Raising a lower bound a few operators at a time: the out-of-plane π electrons of carbamic acid with its C–O4 bond stretched to 2.25 Å

Carbamic acid (CH₃NO₂, SMILES NC(=O)O, with its heavy atoms numbered from the left), with its C–O4 bond stretched from 1.35 to 2.25 Å. Bond lengths in Å: N–C 1.35; C–O3 1.20. We keep 6 electrons in 4 atom-centred combinations of RHF/6-31G orbitals, and freeze the other 26. They are 1 = p(N), 2 = p(C), 3 = p(O3), 4 = p(O4).

Let a_p and b_p remove an up and a down electron from orbital p, and E_pq = a_p†a_q + b_p†b_q. Then H = Σ h_pq E_pq + ½ Σ (pq|rs) (E_pq E_rs − δ_qr E_ps) is defined by these rounded integrals, with h_pq = h_qp and (pq|rs) = (qp|rs) = (rs|pq). Any others are set to zero. That can drop small repulsion integrals, apart from their mean field, which we add to h. With that and the rounding, this H is only a model of the active space. Energies are in millihartree.
h11 = −1943, h22 = −1935, h33 = −1990, h44 = −1929, h12 = −121, h13 = 1, h14 = 3, h23 = −156, h24 = −10, h34 = 2
(11|11) = 689, (11|22) = 336, (11|33) = 221, (11|44) = 170, (22|22) = 657, (22|33) = 370, (22|44) = 226, (33|33) = 821, (33|44) = 167, (44|44) = 767
(12|12) = 4, (23|23) = 5
(11|12) = −7, (11|13) = 10, (11|23) = −5, (11|24) = −2, (22|12) = −9, (22|23) = −3, (22|24) = −6, (33|12) = −7, (33|13) = 9, (33|23) = −13, (33|24) = −3, (44|23) = −2, (44|24) = −4, (44|34) = 3

E₀ is the lowest energy of this finite-basis H for 6 electrons with total spin 0. ⟨H⟩ is linear in the moments γ_pq = ⟨E_pq⟩ and Γ(pq|rs) = ⟨E_pq E_rs⟩ − δ_qr γ_ps, the spin-free one- and two-electron reduced density matrices (RDMs). As H is real, we can take the state to be real, with γ_pq = γ_qp and Γ(pq|rs) = Γ(rs|pq) = Γ(qp|sr). Minimizing ⟨H⟩ over all values of the moments that meet a chosen set of necessary conditions is a semidefinite program, and gives a lower bound (the variational 2-RDM method, or bootstrap).

Our operators are the excitations E_pq, the triplet excitations M_pq = √6 b_p†a_q, the singlet pairs S_pq = b_q a_p + b_p a_q, the triplet pairs T_pq = √6 a_q a_p, the hole pairs S† and T†, and c_p = √2 a_p and c†. The square roots only clear fractions. Averaging a state over all directions of its spin leaves γ and Γ unchanged, so we always do so, for trial states too. Then γ and Γ determine the averages of our operators' products. Normal ordering gives
⟨E_pq†E_rs⟩ = δ_pr γ_qs + Γ(qp|rs)
⟨M_pq†M_rs⟩ = 3δ_pr γ_qs − Γ(qp|rs) − 2Γ(qs|rp)
⟨S_pq†S_rs⟩ = Γ(pr|qs) + Γ(ps|qr)
⟨T_pq†T_rs⟩ = Γ(pr|qs) − Γ(ps|qr)
⟨c_p†c_q⟩ = γ_pq
For holes, replace γ_pq by 2δ_pq − γ_pq, and add 2δ_pq w_rs + 2δ_rs w_pq − δ_ps w_rq − δ_rq w_ps to each Γ(pq|rs), where w = δ − γ.

The N-representability conditions that we impose are:
- Sum rules, two for the number of electrons and one for the total spin: R = Σ γ_pp − 6, R_pq = Σ_r Γ(pq|rr) − 5γ_pq and V_pq = Σ_r Γ(pr|rq) + γ_pq are zero.
- Box bounds: 0 ≤ γ_pp ≤ 2, 0 ≤ Γ(pp|qq) ≤ 4, and any other γ is within ±1 and Γ within ±2.
- ⟨A†A⟩ ≥ 0 for each single operator A above.
- The square O†O has ⟨O†O⟩ ≥ 0 for every real combination O of the operators in a chosen basis, so that their moment matrix ⟨A†B⟩ is positive semidefinite. It has a block for each type of operator, and the constant 1 counts as type E. Complete blocks give the P (S, T), Q (S†, T†) and G (E, M) conditions. With only two holes, Q alone would already be exact.

This H is small enough to diagonalize, so we do that first. To make a trial state, we take the main kets of the exact lowest state, and optimize and round their amplitudes. This trial state, which we don't normalize, gives an upper bound. In its kets, pq creates the singlet pair a_p†b_q† + a_q†b_p†, and pp creates a_p†b_p†.
ψ = 200|11 33 44⟩ + 153|11 23 44⟩ + 98|12 33 44⟩ − 68|13 22 44⟩ + 51|11 22 44⟩ + 24|22 33 44⟩ + 14|11 24 33⟩ − 9|11 22 34⟩ − 6|14 22 33⟩
Its energy is U ≈ −7636.005, and its correlation energy, counted from the determinant of its most occupied natural orbitals, is 23. The orbitals hold 1.75, 0.77, 1.48 and 1.99 electrons, each rounded separately. By the gap we mean U minus the lower bound, and by a gain or loss a rise or fall of the lower bound. We also solve with complete blocks beforehand, and use that bound and E₀ to judge our progress and decide when to stop.

We start with an empty basis. The bound is then −8152.

At each step we look for single operators or small groups that would rule out the current minimizer, and shortlist them, mainly by cheap estimates that use ψ. We try each candidate by solving again, and keep the one that raises the bound most per operator. Those that we show or work through are picked afterwards: the winner, and a sample that favours large gains and violations. Choices are made before rounding, and ties or very near ties are broken arbitrarily. Gains, losses and computed bounds follow from the rounded gaps, so a very small gain or loss shows as zero. Moments, matrix entries, weights and other diagnostics are each rounded from unrounded values, so they can disagree in the last digits, or show as zero when small. Numbers are computed in floating point unless they are called proved. Proved bounds are rounded outwards, and the windows between them come from the printed numbers, as do percentages. By the minimizer we mean the optimal moments, taken near their analytic centre if they aren't unique.

The dual solution is a certificate: it writes ⟨H⟩ as the bound plus nonnegative terms, such as weighted squares. A term's slack is its value in ψ, so the slacks add up to the gap and show where the bound, or ψ, falls short. In a tight certificate, an operator's square can therefore have a large weight only if the operator nearly annihilates ψ. A certificate's split into squares isn't unique, so squares that we quote in different places can come from different splits.

Step 1. The gap is 516. We try 22 candidates, and show 11.
Terms with most slack, taking at most one from each block: 228(1 − γ12) has 104; 330(1 − γ23) has 80; 36(1 − γ24) has 33.
(a) The minimizer has Γ(13|44) = 2 (−0.68 in ψ; coefficient 0 in ⟨H⟩), Γ(14|43) = 2 (0.34 in ψ; coefficient 0 in ⟨H⟩), γ11 = 2, γ13 = 0, γ33 = 1, Γ(11|44) = 4, Γ(14|41) = −2, Γ(33|44) = 2 and Γ(34|43) = −1. For O = M41 + M43,
⟨O†O⟩ = [3γ11 − 2Γ(11|44) − Γ(14|41)] + [3γ33 − 2Γ(33|44) − Γ(34|43)] + 2[3γ13 − 2Γ(13|44) − Γ(14|43)] = 0.00 + 0.00 − 12.00 = −12.00, against less than 0.1 in ψ.
Adding M41 and M43 would constrain Γ(14|43) and Γ(13|44), whose box-bound terms have slack 18 + 5 = 23. They gain 11.
(b) The minimizer has Γ(13|32) = −2 (−0.72 in ψ; coefficient 0 in ⟨H⟩), Γ(12|33) = 2 (0.91 in ψ; coefficient −14 in ⟨H⟩, counting every term with this moment), Γ(23|32) = 1 (0.14 in ψ; coefficient 5 in ⟨H⟩), Γ(11|33) = 2, Γ(13|31) = −1 and Γ(22|33) = 1. For O = T23 − 0.7 T13,
⟨O†O⟩ = [Γ(22|33) − Γ(23|32)] + 0.49[Γ(11|33) − Γ(13|31)] − 1.4[Γ(12|33) − Γ(13|32)] = 0.00 + 1.47 − 5.60 = −4.13, against 0.29 in ψ.
Adding T13 and T23 would constrain Γ(13|32) and Γ(12|33), whose box-bound terms have slack 18 + 15 = 33. They gain 77.
(c) The minimizer has γ12 = 1 (0.54 in ψ; coefficient −242 in ⟨H⟩) and γ22 = 1. For O = c1† + 0.6 c2†,
⟨O†O⟩ = [2 − γ11] + 0.36[2 − γ22] − 1.2γ12 = 0.00 + 0.36 − 1.20 = −0.84, against 0.038 in ψ.
Adding c1† and c2† would constrain γ12, whose box-bound term has slack 104. They gain 102.
Gains from other candidates: E14 and E24 → 28; E32 and E33 → 33; M11, M13 and M44 → 29; M12 and M32 → 8; M13 and M44 → 26; M23 and M33 → 37; S14† and S24† → 21; c2† and c4† → 41.
We keep c1† and c2†. The operator c2† + 2.2 c1† puts an electron into the bonding combination of p(C) and p(N), φ2 + 2.2φ1 (where φ_p is orbital p), which already holds 1.99 electrons. So its square averages to only 0.039 in ψ, against 1.2 for c2† alone. The new certificate has c2† in the square of c1† + 0.76 c2†, with weight 150, and its cross terms with c2† supply −228 of the coefficient −242 of γ12 in ⟨H⟩.

In tables, O combines the new operators, and perhaps some already in the basis, so that its square has a negative average at the minimizer.

Step 2. The gap is 414. We try 22 candidates, and show 8.
The off-diagonal moments that lower the minimizer's energy most, relative to ψ, are γ12 = 0.96 (0.54 in ψ; coefficient −242 in ⟨H⟩), γ23 = 1 (0.76 in ψ; coefficient −312 in ⟨H⟩) and Γ(23|33) = 2 (0.63 in ψ; coefficient −26 in ⟨H⟩).
The minimizer has Γ(13|22) = 2 (−0.42 in ψ; coefficient 0 in ⟨H⟩) and Γ(14|42) = −2 (−0.55 in ψ; coefficient 0 in ⟨H⟩). For A = M12, B = M32 and C = M44,
⟨A†A⟩ = 3γ22 − 2Γ(11|22) − Γ(12|21) = 0
⟨A†B⟩ = −Γ(12|23) − 2Γ(13|22) = −6, ⟨B†B⟩ = 3γ22 − 2Γ(22|33) − Γ(23|32) = 0
⟨A†C⟩ = −Γ(12|44) − 2Γ(14|42) = 4.22, ⟨B†C⟩ = −Γ(23|44) − 2Γ(24|43) = 4, ⟨C†C⟩ = 3γ44 − 3Γ(44|44) = 0
So O = A + B − 0.9C has ⟨O†O⟩ = −27, against 1.1 in ψ.
Adding M12, M32 and M44 would constrain Γ(14|42), Γ(12|23), Γ(13|22) and Γ(24|43), whose box-bound terms have slack 20 + 16 + 4 + 2 = 42. They gain 30.
Other candidates:
add | O | ⟨O†O⟩ | in ψ | gain
E32, E33 | E32 − 0.5 E33 | −2.0 | 0.15 | 46
E41, E43 | E41 − E43 | −4.0 | 0.01 | 34
M23, M33 | M33 + 0.7 M23 | −6.5 | 0.01 | 39
M34, M44 | M34 − M44 | −12 | 1.3 | 12
M41, M42, M43 | M41 + M43 − 0.9 M42 | −31 | <0.1 | 39
S23†, S33† | S23† − S33† | −4.0 | 1.4 | 20
c3† | c3† + 0.5 c2† | −0.68 | 0.064 | 105
We keep c3†, which puts an electron into p(O3). The operator c3† + 0.6 c2† puts an electron into the bonding combination of p(O3) and p(C), φ3 + 0.6φ2, which already holds 1.96 electrons. So its square averages to only 0.048 in ψ, against 0.52 for c3† alone. The new certificate has c3† in the square of c3† + 0.89 c2† + 0.04 c1†, with weight 186.

Step 3. The gap is 309. We try 22 candidates, and show 11.
Terms with most slack: 14(2 + Γ(12|44)) has 43; 36(1 − γ24) has 33; 18(2 − Γ(14|43)) has 30.
(a) The minimizer has Γ(12|44) = −2 (1.09 in ψ; coefficient 0 in ⟨H⟩) and Γ(14|42) = −1.65 (−0.55 in ψ; coefficient 0 in ⟨H⟩). For A = S14† and B = S24†,
⟨A†A⟩ = 2 − γ11 − γ44 + Γ(11|44) + Γ(14|41) = 0
⟨A†B⟩ = −γ12 + Γ(12|44) + Γ(14|42) = −4.16, ⟨B†B⟩ = 2 − γ22 − γ44 + Γ(22|44) + Γ(24|42) = 0
So O = A + B has ⟨O†O⟩ = −8.3, against less than 0.01 in ψ.
Adding S14† and S24† would constrain Γ(12|44), whose box-bound term has slack 43. They gain 23.
(b) The minimizer has Γ(23|33) = 2 (0.63 in ψ; coefficient −26 in ⟨H⟩), γ33 = 1.25, Γ(22|33) = 1.25, Γ(23|32) = 0.50 and Γ(33|33) = 0.50. For O = M23 + 0.9 M33,
⟨O†O⟩ = [3γ33 − 2Γ(22|33) − Γ(23|32)] + 0.81[3γ33 − 3Γ(33|33)] − 5.4Γ(23|33) = 0.75 + 1.82 − 10.80 = −8.23, against 0.27 in ψ.
Adding M23 and M33 would constrain Γ(23|33), whose box-bound term has slack 27. They gain 32.
(c) The minimizer has γ14 = −1 (−0.04 in ψ; coefficient 6 in ⟨H⟩), γ11 = 1.75 and γ44 = 2. For O = c4† − 0.9 c1†,
⟨O†O⟩ = [2 − γ44] + 0.81[2 − γ11] + 1.8γ14 = 0.00 + 0.20 − 1.80 = −1.60, against 0.14 in ψ.
Adding c4† would constrain γ24, γ14 and γ34, whose box-bound terms have slack 33 + 6 + 4 = 43. It gains 52.
Gains from other candidates: E12 and E32 → 20; E14 and E34 → 28; E41 and E43 → 28; M14 and M24 → 16; M41 and M42 → 29; M41, M42 and M43 → 47; M42 and M43 → 4; S11, S12 and S22 → 33.
We keep c4†, which puts an electron into p(O4). To see why c4† and c2† go together, note that c4†|11 24 33⟩ = −c2†|11 33 44⟩. These kets have amplitudes 14 and 200 in ψ, so they cancel in c4† + 0.07 c2†. Its square averages to 0.000078 in ψ, against 0.0053 for c4† alone. The new certificate has c4† in the square of c4† + 0.06 c2† − 0.007 c1† + …, with weight 416, and its cross terms with c4† supply all of the coefficient 6 of γ14 in ⟨H⟩.

Step 4. The gap is 256.9. We try 22 candidates, and show 6.
Off the diagonal, the energy is lowered most by Γ(23|33) = 2 (0.63 in ψ; coefficient −26 in ⟨H⟩), Γ(11|13) = −2 (−0.31 in ψ; coefficient 20 in ⟨H⟩) and γ23 = 0.86 (0.76 in ψ; coefficient −312 in ⟨H⟩).
The minimizer has Γ(34|44) = −2 (−0.05 in ψ; coefficient 6 in ⟨H⟩). For A = S34† and B = S44†,
⟨A†A⟩ = 2 − γ33 − γ44 + Γ(33|44) + Γ(34|43) = 0
⟨A†B⟩ = −2γ34 + 2Γ(34|44) = −3.89, ⟨B†B⟩ = 4 − 4γ44 + 2Γ(44|44) = 0
So O = A + B has ⟨O†O⟩ = −7.8, against less than 0.01 in ψ.
Adding S34† and S44† would constrain Γ(34|44), whose box-bound term has slack 12. They gain 11.7.
Other candidates:
add | O | ⟨O†O⟩ | in ψ | gain
E14, E34 | E14 − 0.9 E34 | −2.7 | 0.06 | 28.2
M23, M33 | M23 + 0.9 M33 | −8.2 | 0.27 | 32.4
M41, M42, M43 | M42 − 0.9 M41 − 0.9 M43 | −32 | <0.1 | 47.0
S23, S33 | S33 − 0.9 S23 | −4.8 | 0.61 | 27.2
S14†, S24† | S14† + S24† | −8.3 | <0.01 | 22.8
We keep M23 and M33. The operator M23 + 1.6 M33 puts an electron into the bonding combination of p(C) and p(O3), φ2 + 1.6φ3, which already holds 1.97 electrons. So its square averages to only 0.11 in ψ, against 2.5 for M23 alone. The new certificate has M23 in the square of M23 + 0.68 M33, with weight 5.4, and its cross terms with M23 supply −22 of the coefficient −26 of Γ(23|33) in ⟨H⟩.

Step 5. The gap is 224.5. We try 23 candidates, and show 10.
Slack in each block or other part of the certificate, leaving out any that rounds to zero: box bounds 169, single operators 28, M 4, c† 24.
Terms with most slack: 14(2 + Γ(12|44)) has 43; 18(2 − Γ(14|43)) has 30; 18(2 − Γ(12|23)) has 25.
(a) The minimizer has Γ(14|43) = 2 (0.34 in ψ; coefficient 0 in ⟨H⟩), γ11 = 1.74, γ13 = −0.43, γ33 = 1.29, Γ(14|41) = −1.74 and Γ(34|43) = −1.29. For O = E41 − E43,
⟨O†O⟩ = [γ11 + Γ(14|41)] + [γ33 + Γ(34|43)] − 2[γ13 + Γ(14|43)] = 0.00 + 0.00 − 3.14 = −3.14, against 0.01 in ψ.
Adding E41 and E43 would constrain Γ(14|43), whose box-bound term has slack 30. They gain 28.1.
(b) The minimizer has Γ(23|23) = −2 (0.17 in ψ; coefficient 5 in ⟨H⟩), γ22 = 0.97, Γ(22|33) = 1.23 and Γ(23|32) = 0.44. For O = M32 − 0.9 M23,
⟨O†O⟩ = [3γ22 − 2Γ(22|33) − Γ(23|32)] + 0.81[3γ33 − 2Γ(22|33) − Γ(23|32)] + 5.4Γ(23|23) = 0.01 + 0.79 − 10.80 = −10.00, against 3.3 in ψ.
Adding M32 would constrain Γ(23|23), whose box-bound term has slack 11. It gains 25.8.
Gains from other candidates: E12 and E32 → 20.1; E21, E22 and E44 → 26.0; M12 → 0.1; M13 → 20.1; M24 → 2.0; M43 → 3.3; S11, S12 and S22 → 34.8; S14† and S24† → 23.6.
We keep M32, which moves an electron from p(C) to p(O3) and flips its spin. The new certificate has M32 in the square of M32 − 0.39 M33 + …, with weight 37, and its cross terms with M32 supply −86 of the coefficient −312 of γ23 in ⟨H⟩.

Step 6. The gap is 198.7. We try 23 candidates, and show 11.
(a) The minimizer has Γ(24|33) = −1.56 (0.14 in ψ; coefficient −6 in ⟨H⟩), Γ(23|34) = −2 (−0.10 in ψ; coefficient 0 in ⟨H⟩), γ33 = 1.41, Γ(22|33) = 1.12, Γ(23|32) = 0.21, Γ(33|44) = 2.80 and Γ(34|43) = −1.40. For O = M43 − 0.8 M23,
⟨O†O⟩ = [3γ33 − 2Γ(33|44) − Γ(34|43)] + 0.64[3γ33 − 2Γ(22|33) − Γ(23|32)] + 1.6[Γ(23|34) + 2Γ(24|33)] = 0.03 + 1.14 − 8.19 = −7.02, against 1.9 in ψ.
Adding M43 would constrain Γ(23|34), whose box-bound term has slack 4. It gains 3.2.
(b) The minimizer has Γ(13|33) = −1.58 (−0.28 in ψ; coefficient 18 in ⟨H⟩), Γ(11|33) = 2.30, Γ(13|31) = −1.03 and Γ(33|33) = 0.81. For O = M13 − 0.9 M33,
⟨O†O⟩ = [3γ33 − 2Γ(11|33) − Γ(13|31)] + 0.81[3γ33 − 3Γ(33|33)] + 5.4Γ(13|33) = 0.66 + 1.46 − 8.53 = −6.41, against 0.15 in ψ.
Adding M13 gains 21.6.
Gains from other candidates: E41 and E43 → 28.2; M11 → 2.4; M12 → 7.0; M21 → 0.1; M22 → 5.2; M22 and M42 → 17.0; M44 → 2.2; S14 and S24 → 14.1; S14† and S24† → 26.5.
We keep M13, which moves an electron from p(O3) to p(N) and flips its spin. The operator M13 − 0.7 M33 puts an electron into the combination of orbitals φ1 − 0.7φ3, which already holds 1.98 electrons. So its square averages to only 0.032 in ψ, against 0.51 for M13 alone. The new certificate has M13 in the square of M13 − 0.6 M33 + 0.04 M23, with weight 5.0, and its cross terms with M13 supply all of the coefficient 18 of Γ(13|33) in ⟨H⟩.

Step 7. The gap is 177.1. We try 22 candidates, and show 11.
(a) The minimizer has Γ(23|44) = −0.59 (1.52 in ψ; coefficient −4 in ⟨H⟩), Γ(24|43) = −1.69 (−0.76 in ψ; coefficient 0 in ⟨H⟩), γ22 = 0.92, γ44 = 2.00, Γ(22|33) = 1.17, Γ(23|32) = 0.18 and Γ(44|44) = 1.99. For O = M32 − M44,
⟨O†O⟩ = [3γ22 − 2Γ(22|33) − Γ(23|32)] + [3γ44 − 3Γ(44|44)] + 2[Γ(23|44) + 2Γ(24|43)] = 0.24 + 0.03 − 7.94 = −7.67, against 0.37 in ψ.
Adding M44 gains 2.2. The new minimizer satisfies this square mainly by moving Γ(24|43) from −1.69 to −0.26.
(b) The minimizer has Γ(12|44) = −2 (1.09 in ψ; coefficient 0 in ⟨H⟩), Γ(14|42) = −2 (−0.55 in ψ; coefficient 0 in ⟨H⟩), Γ(11|44) = 3.34, Γ(14|41) = −1.67, Γ(22|44) = 1.83 and Γ(24|42) = −0.91. For O = S24 + 0.9 S14,
⟨O†O⟩ = [Γ(22|44) + Γ(24|42)] + 0.81[Γ(11|44) + Γ(14|41)] + 1.8[Γ(12|44) + Γ(14|42)] = 0.92 + 1.35 − 7.20 = −4.93, against 3.2 in ψ.
Adding S14 and S24 would constrain Γ(12|44) and Γ(14|42), whose box-bound terms have slack 41 + 1 = 42. They gain 18.9.
(c) The minimizer has Γ(11|13) = −2 (−0.31 in ψ; coefficient 20 in ⟨H⟩), γ11 = 1.67, γ13 = −0.44, γ33 = 1.41, Γ(11|11) = 1.35, Γ(11|33) = 2.25 and Γ(13|31) = −1.01. For O = M11 − M13,
⟨O†O⟩ = [3γ11 − 3Γ(11|11)] + [3γ33 − 2Γ(11|33) − Γ(13|31)] − 2[3γ13 − 3Γ(11|13)] = 0.96 + 0.74 − 9.36 = −7.66, against 1.4 in ψ.
Adding M11 would constrain Γ(11|13) and Γ(11|23), whose box-bound terms have slack 34 + 4 = 38. It gains 33.1.
Gains from other candidates: M11 and M42 → 41.2; M22 → 5.3; M31 → 23.2; M34 → 3.1; M43 → 3.2; S11† and S13† → 31.1; S14† and S24† → 31.5; T14† and T24† → 24.1.
We keep M11, which flips the spin in p(N). The new certificate has M11 in the square of M33 − 0.6 M32 + 0.55 M23 + 0.34 M11 − 0.32 M13, with weight 31, and its cross terms with M11 supply all of the coefficient 20 of Γ(11|13) in ⟨H⟩.

Step 8. The gap is 144.0. We try 22 candidates, and show 11.
Slack by part: box bounds 100, single operators 13, M 18, c† 13.
Terms with most slack: 16(2 + Γ(13|32)) has 21; 11(2 + Γ(14|42)) has 16.
(a) The minimizer has Γ(11|12) = 1.41 (0.51 in ψ; coefficient −14 in ⟨H⟩), γ11 = 1.68, γ12 = 0.59, γ22 = 0.91, Γ(11|11) = 1.37, Γ(11|22) = 1.42 and Γ(12|21) = −0.35. For O = M12 + 0.9 M11,
⟨O†O⟩ = [3γ22 − 2Γ(11|22) − Γ(12|21)] + 0.81[3γ11 − 3Γ(11|11)] + 1.8[3γ12 − 3Γ(11|12)] = 0.24 + 0.75 − 4.43 = −3.44, against 1.1 in ψ.
Adding M12 would constrain Γ(13|32) and Γ(11|23), whose box-bound terms have slack 21 + 4 = 25. It gains 30.9.
(b) The minimizer has Γ(12|44) = −2 (1.09 in ψ; coefficient 0 in ⟨H⟩) and Γ(14|42) = −2 (−0.55 in ψ; coefficient 0 in ⟨H⟩). For A = S14† and B = S24†,
⟨A†A⟩ = 2 − γ11 − γ44 + Γ(11|44) + Γ(14|41) = 0
⟨A†B⟩ = −γ12 + Γ(12|44) + Γ(14|42) = −4.59, ⟨B†B⟩ = 2 − γ22 − γ44 + Γ(22|44) + Γ(24|42) = 0
So O = A + B has ⟨O†O⟩ = −9.2, against less than 0.01 in ψ.
Adding S14† and S24† would constrain Γ(14|42) and Γ(12|44), whose box-bound terms have slack 16 + 10 = 26. They gain 32.1.
(c) The minimizer has Γ(12|41) = −2 (−0.09 in ψ; coefficient 0 in ⟨H⟩), Γ(11|24) = −2 (0.15 in ψ; coefficient −4 in ⟨H⟩), Γ(22|44) = 1.80 and Γ(24|42) = −0.90. For O = M42 − 0.9 M11,
⟨O†O⟩ = [3γ22 − 2Γ(22|44) − Γ(24|42)] + 0.81[3γ11 − 3Γ(11|11)] + 1.8[Γ(11|24) + 2Γ(12|41)] = 0.03 + 0.75 − 10.80 = −10.02, against 0.5 in ψ.
Adding M42 would constrain Γ(11|24), Γ(12|41) and Γ(23|34), whose box-bound terms have slack 4 + 4 + 4 = 12. It gains 8.1.
Gains from other candidates: E41 and E42 → 19.7; M21 → 17.9; M22 → 3.0; M24 → 5.9; M31 → 23.9; M41, M42 and M43 → 56.9; S34† and S44† → 11.7; T14† and T24† → 24.4.
We keep M12, which moves an electron from p(C) to p(N) and flips its spin. Note that M12|13 22 44⟩ = −M33|11 23 44⟩. These kets have amplitudes −68 and 153 in ψ, so they cancel in M12 − 0.44 M33. Its square averages to 0.077 in ψ, against 0.26 for M12 alone. The new certificate has M12 in the square of M12 − 0.47 M33 + 0.13 M13 − 0.04 M11, with weight 18, and its cross terms with M12 supply −9.3 of the coefficient −10 of Γ(11|23) in ⟨H⟩.

Step 9. The gap is 113.1. We try 23 candidates, and show 12.
(a) The minimizer has Γ(14|42) = −2 (−0.55 in ψ; coefficient 0 in ⟨H⟩) and Γ(12|44) = −0.33 (1.09 in ψ; coefficient 0 in ⟨H⟩). For A = S14† and B = S24†,
⟨A†A⟩ = 2 − γ11 − γ44 + Γ(11|44) + Γ(14|41) = 0
⟨A†B⟩ = −γ12 + Γ(12|44) + Γ(14|42) = −2.89, ⟨B†B⟩ = 2 − γ22 − γ44 + Γ(22|44) + Γ(24|42) = 0
So O = A + B has ⟨O†O⟩ = −5.8, against less than 0.01 in ψ.
Adding S14† and S24† would constrain Γ(14|42), whose box-bound term has slack 26. They gain 25.5.
(b) The minimizer has Γ(14|42) = −2 (−0.55 in ψ; coefficient 0 in ⟨H⟩), Γ(12|44) = −0.33 (1.09 in ψ; coefficient 0 in ⟨H⟩), γ22 = 0.92, γ44 = 2.00, Γ(11|22) = 1.44, Γ(12|21) = −0.43 and Γ(44|44) = 1.99. For O = M12 − M44,
⟨O†O⟩ = [3γ22 − 2Γ(11|22) − Γ(12|21)] + [3γ44 − 3Γ(44|44)] + 2[Γ(12|44) + 2Γ(14|42)] = 0.31 + 0.03 − 8.66 = −8.32, against 0.27 in ψ.
Adding M44 would constrain Γ(14|42) and Γ(24|43), whose box-bound terms have slack 26 + 2 = 28. It gains 27.9.
(c) The minimizer has Γ(12|12) = −2 (0.08 in ψ; coefficient 4 in ⟨H⟩) and γ11 = 1.71. For O = M12 − 0.8 M21,
⟨O†O⟩ = [3γ22 − 2Γ(11|22) − Γ(12|21)] + 0.64[3γ11 − 2Γ(11|22) − Γ(12|21)] + 4.8Γ(12|12) = 0.31 + 1.72 − 9.60 = −7.57, against 2.7 in ψ.
Adding M21 would constrain Γ(12|12), whose box-bound term has slack 8. It gains 30.3.
Gains from other candidates: E14 and E24 → 25.7; E22 and E42 → 11.2; E41 and E42 → 25.6; M22 → 27.9; M31 → 23.0; M42 → 8.1; S22 and S24 → 10.0; S11† and S22† → 8.0; S22† and S24† → 11.1.
We keep M21, which moves an electron from p(N) to p(C) and flips its spin. The operator M21 + 2.2 M11 puts an electron into the bonding combination of p(C) and p(N), φ2 + 2.2φ1, which already holds 1.99 electrons. So its square averages to only 0.013 in ψ, against 3.2 for M21 alone. The new certificate has M21 in the square of M23 + M33 + 0.93 M11 + 0.59 M21 − 0.03 M12 + …, with weight 32, and its cross terms with M21 supply all of the coefficient 4 of Γ(12|12) in ⟨H⟩.

Step 10. The gap is 82.8. We try 23 candidates, and show 8.
Terms with most slack: 18(2 + Γ(14|42)) has 26; 6.0(2 + Γ(34|44)) has 12; 4.0(2 − Γ(22|24)) has 8.
Off the diagonal, the energy is lowered most by Γ(12|22) = 1.68 (0.22 in ψ; coefficient −18 in ⟨H⟩), Γ(22|24) = 2 (0.03 in ψ; coefficient −12 in ⟨H⟩) and Γ(24|44) = 1.83 (0.08 in ψ; coefficient −8 in ⟨H⟩).
add | O | ⟨O†O⟩ | in ψ | gain
E41, E42 | E41 + E42 | −2.8 | 0.01 | 25.5
M22 | M12 + 0.9 M22 | −7.3 | 0.45 | 29.9
M41 | M41 − 0.8 M21 | −7.6 | 2.4 | 6.6
M42 | M42 − 0.9 M11 | −10 | 0.5 | 8.2
M44 | M12 − M44 | −8.1 | 0.27 | 29.9
S22, S24 | S22 − S24 | −6.6 | 1.1 | 9.6
S14†, S24† | S14† + S24† | −5.6 | <0.01 | 24.8
S34†, S44† | S34† + S44† | −7.5 | <0.01 | 11.2
We keep M22, which flips the spin in p(C). Note that M22|11 23 44⟩ = M23|11 33 44⟩. These kets have amplitudes 153 and 200 in ψ, so they cancel in M22 − 0.77 M23. Its square averages to 0.79 in ψ, against 1.7 for M22 alone. The new certificate has M22 in the square of M32 − 0.99 M33 − 0.98 M23 + 0.86 M22 + …, with weight 25, and its cross terms with M22 supply −128 of the coefficient −312 of γ23 in ⟨H⟩.

Step 11. The gap is 52.9. We try 22 candidates, and show 13.
Terms with most slack: 6.0(2 + Γ(34|44)) has 12; 4.0(2 − Γ(22|24)) has 8; the square of S33† with weight 81 has 7.
(a) The minimizer has Γ(34|44) = −2 (−0.05 in ψ; coefficient 6 in ⟨H⟩) and Γ(23|34) = −2 (−0.10 in ψ; coefficient 0 in ⟨H⟩). For A = S34†, B = S44† and C = S23†,
⟨A†A⟩ = 2 − γ33 − γ44 + Γ(33|44) + Γ(34|43) = 0.01
⟨A†B⟩ = −2γ34 + 2Γ(34|44) = −3.88, ⟨B†B⟩ = 4 − 4γ44 + 2Γ(44|44) = 0
⟨A†C⟩ = −γ24 + Γ(23|34) + Γ(24|33) = −3.56, ⟨B†C⟩ = 2Γ(24|34) = 0, ⟨C†C⟩ = 2 − γ22 − γ33 + Γ(22|33) + Γ(23|32) = 0.81
So O = A + 0.8B + 0.6C has ⟨O†O⟩ = −10, against 0.2 in ψ.
Adding S23†, S34† and S44† would constrain Γ(34|44) and Γ(23|34), whose box-bound terms have slack 12 + 4 = 16. They gain 15.1.
(b) The minimizer has Γ(12|41) = −2 (−0.09 in ψ; coefficient 0 in ⟨H⟩), Γ(11|24) = −2 (0.15 in ψ; coefficient −4 in ⟨H⟩), γ11 = 1.69, γ22 = 0.86, Γ(11|11) = 1.38, Γ(22|44) = 1.71 and Γ(24|42) = −0.85. For O = M42 − 0.9 M11,
⟨O†O⟩ = [3γ22 − 2Γ(22|44) − Γ(24|42)] + 0.81[3γ11 − 3Γ(11|11)] + 1.8[Γ(11|24) + 2Γ(12|41)] = 0.01 + 0.75 − 10.80 = −10.04, against 0.5 in ψ.
Adding M42 would constrain Γ(22|24), Γ(11|24), Γ(12|41) and Γ(23|34), whose box-bound terms have slack 8 + 4 + 4 + 4 = 20. It gains 16.0.
Gains from other candidates: E11, E42 and E44 → 7.9; E22 and E42 → 11.1; M14 → 7.2; M24 → 10.4; M24, M42 and M44 → 16.5; M31 → 10.7; M41 → 7.3; M43 → 14.7; S22 and S24 → 9.8; S24†, S34† and S44† → 15.3; S34† and S44† → 11.7.
We keep M42, which moves an electron from p(C) to p(O4) and flips its spin. Note that M42|11 22 34⟩ = M22|11 23 44⟩. These kets have amplitudes −9 and 153 in ψ, so they cancel in M42 + 0.059 M22. Its square averages to 0.000037 in ψ, against 0.0059 for M42 alone. The new certificate has M42 in the square of M42 − 0.04 M11 + 0.04 M22 − 0.04 M33, with weight 17, and its cross terms with M42 supply −4.0 of the coefficient −12 of Γ(22|24) in ⟨H⟩.

Steps 12 to 16, showing only what we keep:
step | gap | add | O | ⟨O†O⟩ | in ψ | gain
12 | 36.9 | M43 | M43 + 0.7 M33 + 0.6 M23 | −8.2 | <0.01 | 15.5
13 | 21.41 | M31 | M31 − 0.6 M32 + 0.5 M21 | −0.33 | 0.089 | 10.29
14 | 11.12 | S23†, S33† | S33† + 0.3 S23† | −0.076 | 0.0009 | 7.23
15 | 3.89 | S11† | S11† + 0.2 S23† | −0.022 | 0.0015 | 2.98
16 | 0.914 | S22† | S23† + 0.8 S22† | −0.017 | 0.0016 | 0.862

With 19 operators added, the bound is −7636.057 and the gap is 0.052. We stop here, because little is left to gain in this way.

Gains from completing one block: E → 0.034; M → 0.039; S → 0.000; S† → 0.041; T → 0.000; T† → 0.004.
Completing every block, which gives all of P, Q and G, would leave a gap of 0.011. Adding the T1 and T2 conditions as well, ⟨O†O + OO†⟩ ≥ 0 for every cubic O, would leave 0.011.

To see which of the first 15 choices still matter, we take each out of the final basis in turn:
operators | gain when added | loss if removed now
c1†, c2† | 102 | 26.47
c3† | 105 | 4.77
c4† | 52 | 31.3
M23, M33 | 32.4 | 65.4
M32 | 25.8 | 0.923
M13 | 21.6 | 1.706
M11 | 33.1 | 76.8
M12 | 30.9 | 4.99
M21 | 30.3 | 6.38
M22 | 29.9 | 40.7
M42 | 16.0 | 16.69
M43 | 15.5 | 15.47
M31 | 10.29 | 1.108
S23†, S33† | 7.23 | 7.55
S11† | 2.98 | 3.62

Every eigenstate is also stationary, with ⟨[H, E_pq]⟩ = 0, which is linear in the same moments.
This is what the most violated of these conditions would have gained at step 3, where the gap was 309 and our choice gained 52:
condition | value at the minimizer | gain
⟨[H, E12]⟩ = 0 | −481 | 0
⟨[H, E14]⟩ = 0 | −300 | 0
⟨[H, E23]⟩ = 0 | −318 | 7
⟨[H, E24]⟩ = 0 | 991 | 4
⟨[H, E34]⟩ = 0 | 822 | 0
Imposing them for all p and q gains 12 at that step, 0.000 with the final basis, and 0.000 with complete blocks.

A cheaper search takes the candidate with the highest score per operator at each step, without trying the others. Let −v be the lowest eigenvalue that the candidate's block would have at the minimizer, and s the average in ψ of that eigenvector's square. To offset the factors √6, we divide the violations in blocks M, T and T† by 3 before comparing them. From the same start, each score picks up to 13 operators, and stops sooner if it finds no candidate that fits. These are its picks, and the gap after each:
By the violation v: S22 and S33 → 506; S23 → 442; S12 → 415; S11 → 390; S13 → 330; S24 → 320; S34 and S44 → 272.1; S14 → 251.1; S11† and S44† → 250.6; S13† → 242.8.
By the relative violation v/(v + s): T12† and T13† → 514; T14† → 512; T23† → 498; S14† and S34† → 464; S24† → 448; S44† → 442; S11† → 442; S12† → 430; S23† → 407; S13† → 395; T24† → 395.
By their product v²/(v + s): S14† and S34† → 497; S24† → 473; S12† → 467; S23† → 433; S44† → 419; S22† → 351; S11† → 337; S13† → 173.6; S33† → 22.75; E11, E33 and E42 → 19.03.
The search above left 36.9 after 13 operators.

For a proof in whole numbers, we take the conditions that we chose, and leave out operators or split blocks wherever that loses little. We then search for whole numbers near their sum-of-squares certificate for 400⟨H⟩, by lattice reduction and simulated annealing, having found nothing good enough for 40⟨H⟩ or 100⟨H⟩. Each Gram matrix Z below is given by its lower triangle. It is positive semidefinite, since in Gaussian elimination every pivot is positive, and so Σ Z_AB ⟨A†B⟩ ≥ 0.

M11: 32342
M33: −3094 20124
M32: 2671 16226 15019
M13: 4248 1748 −841 14750
M42: −266 −400 0 0 12590
M23: −3071 12600 8718 6575 0 10231
M22: 106 11301 9810 1683 267 7164 7392
M12: −10215 2570 1164 −1361 0 1885 2432 6452
M43: 400 400 0 0 −2116 267 400 0 5790
M21: 11148 −3503 −1885 4637 0 −1164 −1232 −3638 0 5018
M31: −5581 −2948 −4709 4946 0 841 −1683 1803 0 45 4320
Pivots: 32342, 19828, 1099, 5860, 12243, 11, 313, 159, 24, 0.43, 0.06

S11†: 89694
S33†: 7419 76482
S23†: 9660 44213 53170
S22†: −5057 13577 28435 18984
Pivots: 89694, 75868, 27287, 0.005

c4†: 155435
c2†: 8797 498
c3†: −2000 −113 32
c1†: −1200 −68 8 19
Pivots: 155435, 0.12, 6.0, 0.73

Single squares, with |O|² = O†O: 70419|S44†|²
Sum rules: −268967 R + 54986 R11 + 102566 R22 − 10064 R23 − 2132 R24 + 65366 R33 + 800 R34 + 13014 R44 + 452 V11 + 13042 V22 − 4232 V23 − 1066 V24 + 6242 V33 + 1600 V34 − 452 V44
Subtract the averages of all these from 400⟨H⟩. For example, these coefficients of 400⟨H⟩ split as follows:
γ12: −96800 = −96936 (M) + 136 (c†)
γ23: −124800 = 119478 (M) − 290592 (S†) + 226 (c†) + 46088 (sum rules)
Γ(11|12): −5600 = −5598 (M) − 2 (remainder)
Γ(11|23): −4000 = 6064 (M) − 10064 (sum rules)
Γ(12|33): −5600 = −5598 (M) − 2 (remainder)
Γ(23|33): −10400 = −172956 (M) + 176852 (S†) − 14296 (sum rules)
The remainder is −3054426 − 2Γ(11|12) + 2Γ(11|13) − 2Γ(12|33) + 2Γ(12|41) − 2Γ(24|44), which by the box bounds is at least −3054446.
So E₀ ≥ −3054446/400. The computed bound was −7636.057, so this shorter proof gives up 0.058.

With the trial state, we have proved −7636.115 ≤ E₀ ≤ −7636.004, a window of 0.111, or 0.48% of ψ's correlation energy. Our earlier diagonalization gave E₀ ≈ −7636.016, so the lower bound is off by 0.099 and the upper by 0.012.